Three spinless fermions in a lattice of five wells, in one dimension

Three spinless fermions (ħ = m = 1) move in the continuum between hard walls at x = ±10, in the potential v(x) = −cos(πx/2). They have the softened dipolar repulsion w(r) = 1/(r² + 0.5625)^(3/2). E is the lowest level, and E′ the second level.

Bounds, including those on one-particle levels and Onsager's cost, are rounded outwards (lower ones down, upper ones up). Gaps come from the printed numbers.

The lowest one-particle levels are:
orbital | free wavenumber | energy to first order in v | certified at least
1 | (1/20)π | 0.0123 + 0 | −0.3252
2 | (1/10)π | 0.0493 + 0 | −0.3123
3 | (3/20)π | 0.1110 + 0 | −0.2953
4 | (1/5)π | 0.1974 + 0 | −0.2804
5 | (1/4)π | 0.3084 − 0.5000 | −0.2744
Dropping w gives E ≥ −0.3252 − 0.3123 − 0.2953 = −0.9328.

Onsager: w is positive definite, so the three particles with countercharges 0.2, 0.2 and 0.2 at −7.5, 0 and 7.5 have energy ≥ 0, self-terms included. In place of their repulsion, v gains 0.2w(|x + 7.5|) + 0.2w(|x|) + 0.2w(|x − 7.5|), at a cost of ½(3 + 0.2² + 0.2² + 0.2²)w(0) + 0.08w(7.5) + 0.04w(15) ≤ 3.698. The new levels give E ≥ −0.296 − 0.295 − 0.044 − 3.698 = −4.333, worse than dropping w.

A preliminary trial state gives E ≤ −0.9. Bazley's inequality w ≥ P[P(w + c)⁻¹P]⁻¹P − c holds for any projection P and shift c > 0. If P keeps the orbital products with energy under the cutoff −0.9 + 3c, all others stay at or above −0.9, and a finite matrix gives the bound. Projected singly, the pairs in the orbitals (1,2,3), even or odd under exchange, would trade means for harmonic means:
pair | number | ⟨w⟩ | 1/⟨1/(w + 0.3)⟩ − 0.3
(1,2) odd | 1 | 0.2407 − 0.2331 ≈ 0.0076 | 0.0068
(1,3) odd | 1 | 0.244 − 0.232 ≈ 0.012 | 0.011
(2,3) odd | 1 | 0.131 − 0.121 ≈ 0.010 | 0.008
First order is about −0.9328 + 0.0076 + 0.012 + 0.010 ≈ −0.903. The cutoff 0 keeps ten states and gives −0.911. The best trial state's main configurations in the first eight orbitals have these uncertified weights.
orbitals | energy | in that matrix's lowest state | in the best trial state
(1,2,3) | −0.3252 − 0.3123 − 0.2953 = −0.9328 | 0.8753 | 0.8588
(1,3,4) | −0.3252 − 0.2953 − 0.2804 = −0.9009 | 0.0746 | 0.0853
(1,2,5) | −0.3252 − 0.3123 − 0.2744 = −0.9119 | 0.0388 | 0.0417
(2,3,5) | −0.3123 − 0.2953 − 0.2744 = −0.8820 | 0.0069 | 0.0084
(3,4,5) | −0.2953 − 0.2804 − 0.2744 = −0.8501 | 0.0044 | 0.0056
all others | – | under 0.0005 | 0.0002

Rayleigh–Ritz gives upper bounds, and gaps are relative to w's effect, 0.0236.
c | cutoff | states | lower | upper | gap | time
0.3 | 0 | 10 | −0.9103 | −0.9087 | 6.8% | 30 ms
0.7 | 1.2 | 72 | −0.90949 | −0.90912 | 1.6% | 50 ms
1.5 | 3.6 | 340 | −0.909281 | −0.909226 | 0.23% | 0.11 s
3 | 8.1 | 1199 | −0.9092485 | −0.9092407 | 0.033% | 0.96 s
So −0.9092485 ≤ E ≤ −0.9092407. The trial state has ⟨Σw⟩ ≈ 0.0185 and largest natural occupations 1.000, 0.994, 0.994, 0.006.

The same method encloses the other states.
state | bound without w | main orbitals and weight | lower | upper | minus E
second level | −0.9179 | (1,2,4), 95% | −0.890910 | −0.890898 | [0.0183307, 0.0183505]
third level | −0.9119 | (1,3,4), 48% | −0.877398 | −0.877386 | [0.0318427, 0.0318625]

Other repulsions give:
w | E | E′ − E
0.1/(r² + 0.5625)^(3/2) | [−0.92975, −0.92974] | [0.01492, 0.01494]
0.25/(r² + 0.5625)^(3/2) | [−0.92571, −0.92570] | [0.01512, 0.01514]
0.5/(r² + 0.5625)^(3/2) | [−0.91960, −0.91957] | [0.01578, 0.01583]
1.5/(r² + 0.5625)^(3/2) | [−0.90097, −0.90094] | [0.02227, 0.02235]